7 repelling beads joined by 11 springs

Classical beads a to g move in three dimensions. Each of the springs ab, ac, bc, bd, cd, ce, de, df, dg, ef, fg has the energy r²/2, and each of the 21 pairs of beads adds 1/r, r being their distance. Springs can cross. Enclose the lowest energy E₀.

Bounds are rounded outwards (lower ones down, upper ones up), the best c down, and energies in other dimensions up. Gaps come from the printed bounds.

For any w > 0, 1/r ≥ m(w) − wr²/2 with m = (3/2)w^(1/3), and equality at w = 1/r³. Giving each pair a weight w leaves Σ m(w) plus a quadratic form in the positions, with the matrix Ω = L − L(w), where L is the springs' graph Laplacian and L(w) that of the weights. So Ω ⪰ 0 proves E₀ ≥ Σ m(w).

Equal weights. The degrees are 2, 3, 4, 5, 3, 3, 2, and det(λ − L) = λ(λ − 4)(λ⁵ − 18λ⁴ + 121λ³ − 374λ² + 521λ − 252). Its lowest nonzero root, 1.0148, must cover the eigenvalue 7w of L(w), so w = 0.1449 (rounded down) and E₀ ≥ 16.54.

Paths. There are 11, 8, 2 pairs at graph distances D = 1, 2, 3. Try w = c/D³. By Cauchy–Schwarz a pair's r² is at most D times the sum of r² along a shortest path, so it loads each spring there by c/D², shared equally among such paths. The eight heaviest loads, divided by c, are
bd: 1 + 3/4 + (5/6)/9 = 1.8426
dg: 1 + (5/2)/4 + 1/9 = 1.7361
cd: 1 + 2/4 + (5/6)/9 = 1.5926
ce: 1 + 2/4 + (1/3)/9 = 1.537
ac: 1 + (3/2)/4 + (7/6)/9 = 1.5046
df: 1 + (3/2)/4 + (2/3)/9 = 1.4491
ef: 1 + 1/4 + (1/3)/9 = 1.287
de: 1 + 1/4 = 1.25
Loads up to 1 keep Ω ⪰ 0, so c ≈ 0.5427. The unrounded c gives m ≈ 1.2235, 0.6118, 0.4078 and E₀ ≥ 19.16. Testing Ω directly allows c = 0.6447, for 20.30.

Free weights. E is convex in the Gram matrix of the beads, so its minimum in 6 dimensions is easy to find, and its unrounded distances give the best w, here rounded down.
pairs | D | r | w | m
ab | 1 | 1.065 | 0.826 | 1.4074
ac | 1 | 1.171 | 0.623 | 1.2811
bc | 1 | 0.978 | 1.06 | 1.5294
bd | 1 | 1.304 | 0.451 | 1.1503
cd | 1 | 1.166 | 0.631 | 1.2866
ce | 1 | 1.182 | 0.605 | 1.2687
de | 1 | 1.054 | 0.855 | 1.4237
df | 1 | 1.113 | 0.724 | 1.3469
dg | 1 | 1.253 | 0.507 | 1.1961
ef | 1 | 1.102 | 0.747 | 1.3610
fg | 1 | 1.025 | 0.929 | 1.4636
ad | 2 | 2.143 | 0.101 | 0.6986
ae | 2 | 2.349 | 0.0771 | 0.6384
be | 2 | 1.941 | 0.136 | 0.7714
bf | 2 | 2.410 | 0.0714 | 0.6223
bg | 2 | 2.385 | 0.0736 | 0.6286
cf | 2 | 2.023 | 0.12 | 0.7399
cg | 2 | 2.418 | 0.0707 | 0.6202
eg | 2 | 1.915 | 0.142 | 0.7826
af | 3 | 3.148 | 0.032 | 0.4762
ag | 3 | 3.350 | 0.0266 | 0.4478
Ω has the diagonal 0.314, 0.382, 0.89, 1.731, 0.438, 0.377, 0.251, and exact elimination finds only the positive pivots 0.314, 0.286, 0.361, 0.142, 0.02, 0.01. So E₀ ≥ 21.140. Weights of 14 digits (<0.01 s) give 21.154253, and with the best of 150 descents in 3D,
21.154253 ≤ E₀ ≤ 21.154254.

Relative to the upper bound, the gap is 22% with equal weights, 9.4% with paths, 4.0% with the best c and under 0.0001% with free weights. The relaxed optimum spans 2 dimensions (numerically), with Σx² = 8.75, 1.86 along its principal axes. In a ground state the form ½ Σ Ω_ij x_i·x_j of the 14-digit weights can't exceed their gap, 1×10⁻⁶. Past its lowest 3, the eigenvalues of that Ω exceed 0.34, so the squared distances from a plane sum to at most 6×10⁻⁶. In 1D the best found is 23.320.